A one-dimensional cluster A₂B₂C with contact forces

The real line holds two bosons A of mass 1, two bosons B of mass 1 and one particle C of mass 2. H = Σpᵢ²/2mᵢ + Σgᵢⱼδ(xᵢ − xⱼ) over ten pairs (ħ = 1), where g(AA) = −1, g(AB) = −4, g(AC) = −4, g(BB) = −4 and g(BC) = −1. Is A₂B₂C stable, and where is the bottom E of its spectrum?

Decimal bounds, including those on the margin of stability, are rounded outwards (lower ones down, upper ones up). Percentages come from the printed bounds.

A pair of reduced mass μ has the cusp exp(−κ|x|), with κ = −μg: κ(AA) = 1 × 1/2 = 1/2, κ(AB) = 4 × 1/2 = 2, κ(AC) = 4 × 2/3 = 8/3, κ(BB) = 4 × 1/2 = 2 and κ(BC) = 1 × 2/3 = 2/3. So A₂ is bound at −½ × 1/2 × 1 = −1/4, AB is bound at −½ × 2 × 4 = −4, AC is bound at −½ × 8/3 × 4 = −16/3, B₂ is bound at −½ × 2 × 4 = −4 and BC is bound at −½ × 2/3 × 1 = −1/3.

Hall–Post: the internal kinetic energy is the sum of the pairs' relative ones with weights (mᵢ + mⱼ)/6, and each weight divides that pair's energy. That gives E ≥ −(1/4)/(1/3) − 4 × 4/(1/3) − 2 × (16/3)/(1/2) − 4/(1/3) − 2 × (1/3)/(1/2) = −1001/12 ≥ −83.4167.

Barta: E is at least the least Hψ/ψ of any positive ψ. The product ψ of the ten cusps cancels every δ, and decays in each gap at the rate a = Σκ of the pairs spanning it. With vᵢ = −∂ᵢ ln ψ/mᵢ, the 16 orderings up to reflection have
ordering | a | v | Hψ/ψ = −Σ½mv² | probability, rounded to sum to 1
AABBC | 43/6, 40/3, 12, 20/3 | −43/6, −37/6, 4/3, 16/3, 10/3 | −851/12 | 0.0415
AABCB | 43/6, 40/3, 12, 20/3 | −43/6, −37/6, 4/3, 8/3, 20/3 | −899/12 | 0.0415
AACBB | 43/6, 40/3, 28/3, 20/3 | −43/6, −37/6, 2, 8/3, 20/3 | −2681/36 | 0.0534
ABABC | 43/6, 59/6, 12, 20/3 | −43/6, −8/3, −13/6, 16/3, 10/3 | −683/12 | 0.0563
ABACB | 43/6, 59/6, 12, 20/3 | −43/6, −8/3, −13/6, 8/3, 20/3 | −731/12 | 0.0563
ABBAC | 43/6, 59/6, 17/2, 20/3 | −43/6, −8/3, 4/3, 11/6, 10/3 | −515/12 | 0.0795
ABBCA | 43/6, 59/6, 17/2, 43/6 | −43/6, −8/3, 4/3, 2/3, 43/6 | −225/4 | 0.0740
ABCAB | 43/6, 59/6, 59/6, 20/3 | −43/6, −8/3, 0, 19/6, 20/3 | −2033/36 | 0.0687
ABCBA | 43/6, 59/6, 59/6, 43/6 | −43/6, −8/3, 0, 8/3, 43/6 | −2105/36 | 0.0320
ACABB | 43/6, 17/2, 28/3, 20/3 | −43/6, −2/3, −5/6, 8/3, 20/3 | −209/4 | 0.0838
ACBAB | 43/6, 17/2, 59/6, 20/3 | −43/6, −2/3, −4/3, 19/6, 20/3 | −217/4 | 0.0795
BAABC | 20/3, 59/6, 12, 20/3 | −20/3, −19/6, −13/6, 16/3, 10/3 | −659/12 | 0.0605
BAACB | 20/3, 59/6, 12, 20/3 | −20/3, −19/6, −13/6, 8/3, 20/3 | −707/12 | 0.0605
BABAC | 20/3, 59/6, 17/2, 20/3 | −20/3, −19/6, 4/3, 11/6, 10/3 | −491/12 | 0.0855
BACAB | 20/3, 59/6, 59/6, 20/3 | −20/3, −19/6, 0, 19/6, 20/3 | −1961/36 | 0.0369
BBAAC | 20/3, 28/3, 17/2, 20/3 | −20/3, −8/3, 5/6, 11/6, 10/3 | −467/12 | 0.0901
The least value, in AABCB, proves E ≥ −899/12 ≥ −74.9167. The probabilities go as 1/Πa, halved for ABCBA and BACAB with no separate mirror image, and averaging with their unrounded values gives E ≤ −54.5838.

The v need not be a gradient. Squaring ∂ᵢ + mᵢvᵢ proves E ≥ −max Σ½mv² whenever the separation speeds of two neighbours, before and after their exchange, add up to at least −2g: 2 for AA, 8 for AB, 8 for AC, 8 for BB and 2 for BC. The optimum rounds to this, with v reversed and negated in mirror images.
ordering | v | Σ½mv²
AABBC | −6.34, −5.34, 0.57, 4.57, 3.26 | 55.5881
AABCB | −6.25, −5.25, 1.15, 2.35, 5.66 | 55.51405
AACBB | −6.13, −5.13, 1.41, 2.21, 6.21 | 55.6591
ABABC | −7.05, −3.44, −1.35, 4.76, 3.55 | 55.6106
ABACB | −6.99, −3.05, −1.45, 2.76, 5.97 | 55.5706
ABBAC | −7.52, −3.63, 0.37, 2.26, 4.26 | 55.6335
ABBCA | −7.23, −2.78, 1.22, 0.93, 6.93 | 55.6222
ABCAB | −6.99, −2.46, −0.33, 3.46, 6.65 | 55.6618
ABCBA | −7.1, −2.29, 0, 2.29, 7.1 | 55.6541
ACABB | −6.78, −1.63, −0.17, 3.09, 7.09 | 55.56365
ACBAB | −6.78, −1.17, −1.3, 3.44, 6.99 | 55.54495
BAABC | −7.22, −2.83, −1.83, 4.64, 3.62 | 55.6123
BAACB | −6.93, −2.87, −1.87, 2.89, 5.91 | 55.6955
BABAC | −7.58, −3.47, 0.42, 1.95, 4.34 | 55.5737
BACAB | −6.71, −3.24, 0, 3.24, 6.71 | 55.5217
BBAAC | −7.52, −3.52, 0.59, 1.59, 4.44 | 55.6221
In ACABB, for instance, AC has 5.15 + 2.85 = 8 with CAABB, CA has 1.46 + 6.54 = 8 with AACBB, AB has 3.26 + 4.74 = 8 with ACBAB and BB has 2 × 4 = 8. Hence E ≥ −55.6955.

For an upper bound, let the rate in a gap depend freely on the two groups that it separates: a = 7 for A–AB₂C, 6.8 for B–A₂BC, 7.6 for C–A₂B₂, 12.4 for A₂–B₂C, 10 for AB–ABC, 9.4 for AC–AB₂, 9.7 for B₂–A₂C and 11.9 for BC–A₂B.
ordering | probability, rounded to sum to 1 | v | Σ½mv² | contacts Σga
AABBC | 0.0450 | −7, −5.4, 0.5, 4.3, 3.8 | 62.89 | −7 − 49.6 − 47.6 − 7.6 = −111.8
AABCB | 0.0503 | −7, −5.4, 0.5, 2.55, 6.8 | 68.83 | −7 − 49.6 − 11.9 − 6.8 = −75.3
AACBB | 0.0617 | −7, −5.4, 1.35, 2.9, 6.8 | 68.23 | −7 − 49.6 − 9.7 − 27.2 = −93.5
ABABC | 0.0558 | −7, −3, −1.9, 4.3, 3.8 | 54.49 | −28 − 40 − 47.6 − 7.6 = −123.2
ABACB | 0.0623 | −7, −3, −1.9, 2.55, 6.8 | 60.43 | −28 − 40 − 47.6 − 6.8 = −122.4
ABBAC | 0.0706 | −7, −3, 0.6, 1.8, 3.8 | 45.24 | −28 − 40 − 37.6 − 30.4 = −136
ABBCA | 0.0766 | −7, −3, 0.6, 1.2, 7 | 55.12 | −28 − 40 − 9.4 − 28 = −105.4
ABCAB | 0.0742 | −7, −3, 0, 3.2, 6.8 | 57.24 | −28 − 10 − 40 − 27.2 = −105.2
ABCBA | 0.0360 | −7, −3, 0, 3, 7 | 58.00 | −28 − 10 − 10 − 28 = −76
ACABB | 0.0813 | −7, −1.2, −0.3, 2.9, 6.8 | 53.31 | −28 − 37.6 − 38.8 − 27.2 = −131.6
ACBAB | 0.0789 | −7, −1.2, −0.6, 3.2, 6.8 | 54.36 | −28 − 9.4 − 40 − 27.2 = −104.6
BAABC | 0.0574 | −6.8, −3.2, −1.9, 4.3, 3.8 | 53.73 | −27.2 − 10 − 47.6 − 7.6 = −92.4
BAACB | 0.0641 | −6.8, −3.2, −1.9, 2.55, 6.8 | 59.67 | −27.2 − 10 − 47.6 − 6.8 = −91.6
BABAC | 0.0727 | −6.8, −3.2, 0.6, 1.8, 3.8 | 44.48 | −27.2 − 40 − 37.6 − 30.4 = −135.2
BACAB | 0.0382 | −6.8, −3.2, 0, 3.2, 6.8 | 56.48 | −27.2 − 40 − 40 − 27.2 = −134.4
BBAAC | 0.0749 | −6.8, −2.9, 0.3, 1.8, 3.8 | 43.43 | −27.2 − 38.8 − 9.4 − 30.4 = −105.8
The unrounded entries give E ≤ −55.0852, and sums of 3, 8 and 24 such functions, with identical particles told apart and then symmetrized, give −55.1582, −55.2499 and −55.3122 (2.8 s).

Against E ≤ −55.3122, relative gaps are 51% for Hall–Post, 35% for Barta and 0.53% for the unrounded v, whose bound is −55.6042 (20 ms). Uncertified, the optimum's multipliers (and the trial state) give probability 0.081 (0.082) to ACABB, 0.079 (0.078) to ACBAB and 0.076 (0.075) to ABCAB, the trial state's three likeliest orderings, while ⟨δ⟩ is 2.99 (3.01) for AA, 3.51 (3.48) for AB, 3.98 (3.94) for AC, 3.50 (3.49) for BB and 3.13 (3.19) for BC.

The same bound on the fragments gives thresholds of at least −31.6453 for C + A₂B₂, at least −27.6869 for B + A₂BC, at least −27.1103 for A + AB₂C, −64/3 for AC + AB₂, at least −16.5429 for B₂ + A₂C, at least −15.7834 for AB + ABC, at least −10.1720 for BC + A₂B and at least −5.6536 for A₂ + B₂C. So A₂B₂C is stable, by at least 23.6669, or about 43% of |E|.